Certifying the spin gap of a Möbius ladder with 4 rungs in the Hubbard model

The eight sites have one orbital each, and the 12 bonds are 1–2–…–8, 1–5, 1–8, 2–6, 3–7 and 4–8. The Hamiltonian is H = −t Σ hᵢⱼ + U Σ nᵢ↑nᵢ↓, where hᵢⱼ = Σσ (c†ᵢσ cⱼσ + h.c.) hops along a bond. Here t = 1 and U = 3, so energies are in units of t.

For six electrons in this finite lattice model, E(S) is the lowest energy with total spin S. Which spin lies lowest, and by how much?

Bounds are rounded outwards (lower ones down, upper ones up, after a tiny safety margin that can shift even round values). Gaps and percentages come from the rounded numbers.

The one-electron levels are −3, −1 (twice), −0.414 (twice), 1 and 2.414 (twice), so six free electrons close a shell below a gap of 0.586.

S | multiplets | free electrons | E(S) ≤ (numerical eigenvector)
0 | 1,176 | −10.00 | −7.734
1 | 1,512 | −9.41 | −7.258
2 | 420 | −8.83 | −7.308
3 | 28 | −4.83 | −4.828

The trial states suggest Δ = E(2) − E(0) ≈ 0.426, but a positive lower bound on Δ needs a lower bound on E(2) above −7.734. We minimize ⟨H⟩ over moments for which ⟨A†B⟩ is a positive semidefinite matrix, and verify the dual solution in interval arithmetic. The sector enters as ⟨A†Z⟩ = 0 for Z = Σnᵢ − 6 and the total Sᶻ − S and S⁺, which annihilate a multiplet's top state. Operators that lead to an impossible sector are set to annihilate the state. Moments are averaged over the 16 permutations of the sites that preserve H. Rung 0 draws A and B from 1, cᵢσ, nᵢ, nᵢ↑nᵢ↓, cᵢ↑cᵢ↓ and the spins Sᵢ, and each later rung adds a family, all together with adjoints, spin-rotated images and i ↔ j.

rung | added | moments | seconds | E(0) ≥ | E(2) ≥ | Δ ≥ | Δ ≤
0 | – | 26 and 43 | 0.07 | −10.001 | −8.829 | −1.095 | 2.693
1 | nᵢ↓cᵢ↑ on the 8 sites | 34 and 59 | 0.09 | −8.690 | −7.586 | 0.148 | 1.382
2 | Sᶻᵢcⱼ↑ + S⁻ᵢcⱼ↓ on the 12 bonds | 73 and 141 | 0.2 | −8.053 | −7.429 | 0.305 | 0.745
3 | Sᶻᵢcₖ↑ + S⁻ᵢcₖ↓ on the 16 pairs i, k two bonds apart | 154 and 329 | 0.9 | −7.922 | −7.385 | 0.349 | 0.614
4 | c†ᵢσ cⱼσ′ and cᵢσ cⱼσ′ on the 12 bonds | 195 and 425 | 1.5 | −7.920 | −7.368 | 0.366 | 0.612
5 | nᵢcⱼ↑ on the 12 bonds | 267 and 581 | 3.5 | −7.900 | −7.334 | 0.400 | 0.592
6 | c†ⱼ↓cᵢ↑cᵢ↓ on the 12 bonds | 362 and 781 | 4.9 | −7.886 | −7.322 | 0.412 | 0.578

Rung 1 is the first to prove Δ > 0, and the last bracket is 39% as wide as the expected gap. For the other spins, rung 6 gives E(1) ≥ −7.690 and a certified diagonalization gives E(3) ≥ −4.829. So the ground state is a singlet, and these bounds put every other spin at least 0.044 higher. Here the sectors are small enough for verified Cholesky factorizations of H − E. With the numerical eigenvectors they give −7.7348 ≤ E(0) ≤ −7.7347 and −7.3081 ≤ E(2) ≤ −7.3080, so 0.4266 ≤ Δ ≤ 0.4268. The differences of each rung's two lower bounds, 1.104, 0.624, 0.537, 0.552, 0.566 and 0.564 from rung 1 on, are only estimates. At rung 6, a rotation-invariant mixture with only ⟨S²⟩ ≥ 6 has 362 moments and gives E(2) ≥ −7.496, a loss of 0.174. Keeping Sᶻ = 2 but dropping the condition on S⁺ gives −7.322, with no loss at these digits.

Some uncertified moments at rung 6, beside the symmetry-averaged trial states', are:

moment | S = 0, optimum | S = 0, trial | S = 2, optimum | S = 2, trial
⟨Sᶻ₁⟩ | 0.000 | 0.000 | 0.250 | 0.250
⟨h₁₂⟩ | 0.581 | 0.528 | 0.810 | 0.816
⟨h₁₅⟩ | 1.124 | 1.243 | 0.492 | 0.486
electrons per orbital at −3.000 | 1.915 | 1.904 | 1.926 | 1.933
electrons per orbital at −1.000 | 1.655 | 1.784 | 1.003 | 1.000
electrons per orbital at −0.414 | 0.341 | 0.206 | 0.987 | 0.991
electrons per orbital at 1.000 | 0.023 | 0.013 | 0.051 | 0.039

For other values of U the first rungs give these lower bounds on Δ.

U | E(0) ≤ | E(2) ≤ | difference | rung 1 | rung 2 | rung 3 | rung 4 | rung 5 | rung 6
−8 | −27.154 | −15.352 | 11.802 | 11.408 | 11.495 | 11.566 | 11.587 | 11.707 | 11.749
−2 | −12.937 | −10.213 | 2.724 | 2.640 | 2.678 | 2.690 | 2.698 | 2.715 | 2.721
1 | −9.022 | −8.241 | 0.781 | 0.745 | 0.765 | 0.771 | 0.774 | 0.778 | 0.779
2 | −8.290 | −7.734 | 0.556 | 0.415 | 0.495 | 0.519 | 0.529 | 0.545 | 0.550
4 | −7.304 | −6.955 | 0.349 | −0.077 | 0.160 | 0.223 | 0.249 | 0.300 | 0.319
8 | −6.292 | −6.088 | 0.204 | −0.695 | −0.195 | −0.085 | −0.040 | 0.064 | 0.095
16 | −5.541 | −5.461 | 0.080 | −1.167 | −0.498 | −0.343 | −0.310 | −0.169 | −0.145